One electron on the bare nuclei of C₃H₅NO₂ (SMILES C=CC[N+](=O)[O-])

The 11 nuclei of C₃H₅NO₂ are fixed by this idealized Z-matrix, in bohr and degrees:
C1
C2 C1 2.55
C3 C2 2.85 C1 124
N4 C3 2.85 C2 109 C1 125
O5 N4 2.35 C3 117 C2 −100
O6 N4 2.35 C3 117 C2 85
H7 C1 2.05 C2 121 C3 180
H8 C1 2.05 C2 122 C3 0
H9 C2 2.05 C1 119 H7 0
H10 C3 2.05 C2 113 C1 5
H11 C3 2.05 C2 111 C1 −120
One nonrelativistic electron in ℝ³ has H = −½Δ − Σ Zᵢ/rᵢ in atomic units. We enclose the deepest levels of this ion, C₃H₅NO₂⁴⁵⁺.

Bounds are rounded outwards (lower ones down, upper ones up). Percentages come from the printed numbers.

Near a nucleus Z, the other 10 attract by Φ + U₁ + U₂ + …, where the multipole Uₗ has the angular mean square (Mₗrˡ)²/(2l+1), so M₁ is the field. Its 1s level should be near e = −Z²/2 − Φ. Distances are shown rounded, but all sums use them unrounded.
N4: Φ = 6/6.73 + 6/4.64 + 6/2.85 + 2×8/2.35 + 1/8.37 + 1/7.39 + 1/5.21 + 1/3.99 + 1/3.91 ≈ 12.051, so e ≈ −36.551. The fields, 1.4 from O5, 1.4 from O6, 0.74 from C3, 0.28 from C2 and 6 more, combine to M₁ = 0.159; M₂ = 0.833 and M₃ = 0.499.
O5: Φ = 6/7.61 + 6/6.09 + 6/4.44 + 7/2.35 + 8/4.18 + 1/9.26 + 1/7.84 + 1/6.95 + 1/4.62 + 1/5.87 ≈ 8.782, so e ≈ −40.782. The fields, 1.3 from N4, 0.46 from O6, 0.30 from C3, 0.16 from C2 and 6 more, combine to M₁ = 2.19; M₂ = 0.662 and M₃ = 0.242.
O6: Φ = 6/8.26 + 6/5.84 + 6/4.44 + 7/2.35 + 8/4.18 + 1/9.65 + 1/9.27 + 1/5.62 + 1/6.01 + 1/4.60 ≈ 8.768, so e ≈ −40.768. The fields, 1.3 from N4, 0.46 from O5, 0.30 from C3, 0.18 from C2 and 6 more, combine to M₁ = 2.19; M₂ = 0.662 and M₃ = 0.241.

Cutting space into disjoint balls and their exterior, with Neumann conditions, lowers every level. For a nucleus alone in a ball of radius d, the slopes of hydrogen's regular s and p solutions at Zd give floors, in units of Z²: O (d = 0.7) has its first two levels above −0.503×64 and −0.181×64; N (d = 0.8) has its first two levels above −0.503×49 and −0.181×49; C (d = 0.7) has no level under −0.522×36; H (d = 0.6) has no level under −2.557. In C3's ball the others attract by at most Σ Z/(distance − 0.7) ≈ 6/4.07 + 6/2.15 + 7/2.15 + 2×8/3.74 + 1/5.93 + 1/4.57 + 1/3.50 + 2×1/1.35, which rounds up to 14.0. The exterior's potential is harmonic, so it is lowest on some ball's surface. For each ball, here are that attraction, the floors under its first two levels, and the floor under the potential on its surface.
ball | others | first | second | surface
C1 | 10.3 | −29.1 | – | −18.9
C2 | 12.8 | −31.6 | – | −21.4
C3 | 14.0 | −32.8 | – | −22.6
N4 | 17.0 | −41.7 | −25.9 | −25.8
O5, O6 | 11.0 | −43.2 | −22.6 | −22.5
H10 (the worst H) | 13.7 | −16.3 | – | −15.4
So at most 3 levels lie under ρ = −32.8, set by C3's first level, and the ground energy is at least −43.2, against −1058 for the united atom. The balls tried give no ρ a full hartree above the 1s levels of C, so those aren't enclosed.

With that count, Temple's lower bound lies about σ²/(−32.8 − e) under the energy of a trial function with variance σ². A plain 1s has σ² ≈ M₁²/Z² + 9M₂²/2Z⁴ + 45M₃²/Z⁶. The factor 1 + Σ Uₗ(1/(lZ²) + r/((l+1)Z)), over l ≤ L, cancels those multipoles and gains about 9M₁²/4Z⁴ + 15M₂²/2Z⁶ + 525M₃²/8Z⁸.
N4: σ² ≈ 0.159²/49 + 0.833²/534 + 0.499²/2614 ≈ 0.0019, and with every remainder bounded it is at most 0.0020, costing 0.0020/3.75 = 0.00053. Polarizing gains 2.4×10⁻⁵ + 4.4×10⁻⁵ + 2.8×10⁻⁶, and leaves σ² ≤ 0.0015, 0.00012, 5.6×10⁻⁶ for L = 1, 2, 3.
O5: σ² ≈ 2.19²/64 + 0.662²/910 + 0.242²/5825 ≈ 0.075, and with every remainder bounded it is at most 0.076, costing 0.076/7.98 = 0.0095. Polarizing gains 0.0026 + 1.3×10⁻⁵ + 2.3×10⁻⁷, and leaves σ² ≤ 0.00076, 7.2×10⁻⁵, 5.6×10⁻⁵ for L = 1, 2, 3.
O6: σ² ≈ 2.19²/64 + 0.662²/910 + 0.241²/5825 ≈ 0.075, and with every remainder bounded it is at most 0.076, costing 0.076/7.97 = 0.0095. Polarizing gains 0.0026 + 1.3×10⁻⁵ + 2.3×10⁻⁷, and leaves σ² ≤ 0.00076, 7.3×10⁻⁵, 5.7×10⁻⁵ for L = 1, 2, 3.

Lehmann's method treats the 3 functions together: if (H−λ)(H−ρ) is negative on the span of m of them, m levels lie between λ and ρ. Terms between sites are bounded by Cauchy–Schwarz. This and Ritz's upper bounds take 0.3 s of interval arithmetic. The table has each level's enclosure without polarization, its widths before rounding as L grows, and the best enclosure.
level | near | L=0 | widths at L=1, 2, 3 | best | width/Φ
1 | O5 | [−40.7914, −40.7819] | 9×10⁻⁵, 8×10⁻⁶, 6×10⁻⁶ | [−40.784571, −40.784564] | 8×10⁻⁵%
2 | O6 | [−40.7779, −40.7683] | 9×10⁻⁵, 8×10⁻⁶, 6×10⁻⁶ | [−40.771021, −40.771014] | 8×10⁻⁵%
3 | N4 | [−36.55121, −36.55068] | 0.0004, 3×10⁻⁵, 2×10⁻⁶ | [−36.550758, −36.550755] | 2×10⁻⁵%

The O levels spread over at least 0.0135, from O5 up to O6. To more digits O6's e is in [−40.7683454, −40.7683453], so level 2 lies between 0.00266 and 0.00268 below it. The balls' −43.2 was 5.9% too low.